Local-energy lower bounds in the S sector of (K⁻, μ⁻, π⁺)

Particle 1 is a kaon of mass 4.672, 2 is a muon of mass 1, and 3 is a pion of mass 1.321, idealized as nonrelativistic point charges in continuous space. With ħ, e and the muon's mass set to 1,
H = p₁²/9.344 + p₂²/2 + p₃²/2.642 − 1/r₁ − 1/r₂ + 1/r₁₂,
where r₁ and r₂ are measured from particle 3 and p₃ = −p₁ − p₂.
The S sector has L = 0 and even parity. Its continuum starts at E∞ = −0.51491006…, the 1s energy of (K⁻, π⁺), whose reduced mass is about 1.030. Bound the bottom E₁ of its spectrum from below without knowing any higher level, with gaps relative to |E∞|.

Bounds are rounded outwards (lower ones down, upper ones up). Gaps come from the printed numbers, as does the final percentage, which is rounded up.

Barta's inequality. Take φ = exp(−S), which needn't be normalizable. Writing ψ = φf gives ⟨H⟩ = ∫ |φ|² Σᵢ|∇ᵢf|²/(2mᵢ) + ⟨Hφ/φ⟩, so E₁ is at least the infimum of the local energy Hφ/φ = V + Σᵢ(ΔᵢS − |∇ᵢS|²)/(2mᵢ). The poles of the potential V cancel if S's slope in each distance is exactly that pair's reduced mass times its attraction, here 1.0298201 × 1, (1321/2321) × 1 and −(584/709) × 1. That gives S₀ ≈ 1.02982r₁ + 0.569151r₂ − 0.823695r₁₂ and, with θᵢ the angle at particle i,
Hφ/φ ≈ −1.211 + 0.182 cos θ₁ + 0.469 cos θ₂ − 0.444 cos θ₃.
This is least on a straight line, since a stationary triangle would need all three cosines' coefficients to share a strict sign. With particle 1, 2 or 3 in the middle it is −1.368, −1.942 or −0.116, so E₁ ≥ −1.95. Dropping the repulsion and p₃² gives −2.836, which is worse. From above, 126 Hylleraas terms reach only −0.5148507, so the bound is E₁ ≤ E∞ ≤ −0.5149100.

Cubic corrections. Take S = S₀ + P/(ℓ² + r₁² + r₂²) with ℓ = 3, where the cubic P leaves those slopes unchanged wherever two particles meet. Hφ/φ is concave in P, so the best P solves a convex problem. Its terms were dropped one at a time, always the one least missed on a sample of triangles. The table admits them in the reverse order, and gives the best bound so far:
term added | E₁ ≥ | gap/|E∞|
r₁₂² | −1.95 | 2.8
r₁(r₂² − r₁₂²) | −1.424 | 1.8
r₂(r₁² − r₁₂²) | −1.332 | 1.6
r₂³ | −1.245 | 1.4
r₁₂³ | −1.243 | 1.4
r₁³ | −1.191 | 1.3
[r₁r₂(r₁ + r₂ − r₁₂) + r₁₂(r₁² + r₂²)/2] | −0.955 | 0.85
r₁₂(r₁² − r₂²) | −0.942 | 0.83
r₁² | −0.901 | 0.75
r₂² | −0.894 | 0.74
With all the terms, ℓ = 0.5 gives −1.13, ℓ = 1 gives −1.015, ℓ = 7 gives −1.103 and ℓ = 20 gives −1.58.

Certificates. Clearing denominators turns Hφ/φ − E into a polynomial of degree 11, and its Bernstein coefficients are checked to be nonnegative on boxes of size and shape that cover all triangles, however large. With P's coefficients rounded, which can cost a little,
P = 1.4r₁₂² − 0.43r₁(r₂² − r₁₂²) proves E₁ ≥ −1.425;
P = 2.53r₁₂² − 0.851r₁³ − 0.741r₂³ − 0.824r₁₂³ − 1.18r₁(r₂² − r₁₂²) − 1.12r₂(r₁² − r₁₂²) + 1.27[r₁r₂(r₁ + r₂ − r₁₂) + r₁₂(r₁² + r₂²)/2] proves E₁ ≥ −0.958;
P = 1.48r₁² + 2.32r₁₂² − 0.803r₁³ − 0.754r₂³ − 0.722r₁₂³ − 1.16r₁(r₂² − r₁₂²) − 0.913r₂(r₁² − r₁₂²) − 0.303r₁₂(r₁² − r₂²) + 1.18[r₁r₂(r₁ + r₂ − r₁₂) + r₁₂(r₁² + r₂²)/2] proves E₁ ≥ −0.905. On a few triangles, the local energy of S₀ compares as follows with that for the last P, whose three parts use the unrounded slopes:
r₁, r₂, r₁₂ | Hφ/φ for S₀ | S's three slopes | V | terms linear in S | quadratic term | Hφ/φ
1, 2, 1 | −1.37 | 1.09, 0.156, −0.113 | −0.50000 | 1.16462 | −0.74717 | −0.08255
1, 2, 3 | −0.12 | 1.23, 0.475, 0.165 | −1.17 | 1.53 | −0.63 | −0.27
1, 5, 4 | −1.37 | 0.964, −0.201, 0.502 | −0.95 | 0.92 | −0.29 | −0.32
2, 1, 1 | −1.94 | 0.834, 0.469, −0.208 | −0.50 | 0.96 | −0.91 | −0.45
2, 3, 4 | −0.57 | 0.903, 0.132, 0.380 | −0.5833 | 0.2673 | −0.5705 | −0.8865
4, 5, 1 | −1.37 | 0.941, −0.0200, −0.340 | 0.550 | 0.007 | −0.561 | −0.004
5, 2, 4 | −1.48 | 0.152, 0.510, 0.330 | −0.45 | 0.50 | −0.30 | −0.25
6, 8, 10 | −0.73 | 0.529, 0.00645, 0.332 | −0.192 | −0.035 | −0.227 | −0.454

What holds the cubic bound down at ℓ = 3. The dual optimum (uncertified) is a distribution over the triangles where Hφ/φ is least. Each row merges nearby triangles and shows the heaviest:
weight | r₁, r₂, r₁₂
46% | 2.02, 2.96, 4.15
19% | 0.840, 0.840, ≈ 0 (flat)
16% | infinitely large, as 1.00 : 1.00 : ≈ 0 (flat)
12% | ≈ 0, 2.84, 2.84 (flat)
6% | infinitely large, as 1.00 : ≈ 0 : 1.00 (flat)
1% | all others

Higher degrees. Take S = S₀ + P/(ℓ² + r₁² + r₂²)ⁿ, with P of degree 2n + 1 and ℓ from a coarse scan:
n | coefficients | ℓ | E₁ ≥ | gap/|E∞| | seconds
1 | 10 | 3 | −0.894 | 0.74 | 1
2 | 40 | 3 | −0.5333 | 0.036 | 9
3 | 98 | 3 | −0.5149477 | 7.3e-5 | 100
At n = 3 the proof falls short of the optimum on sampled triangles by over 15% of the gap, so these functions may allow a better bound.
So −0.5149477 ≤ E₁ ≤ −0.5149100. That doesn't decide whether the μ⁻ binds, but any binding is under 0.0074% of |E∞|.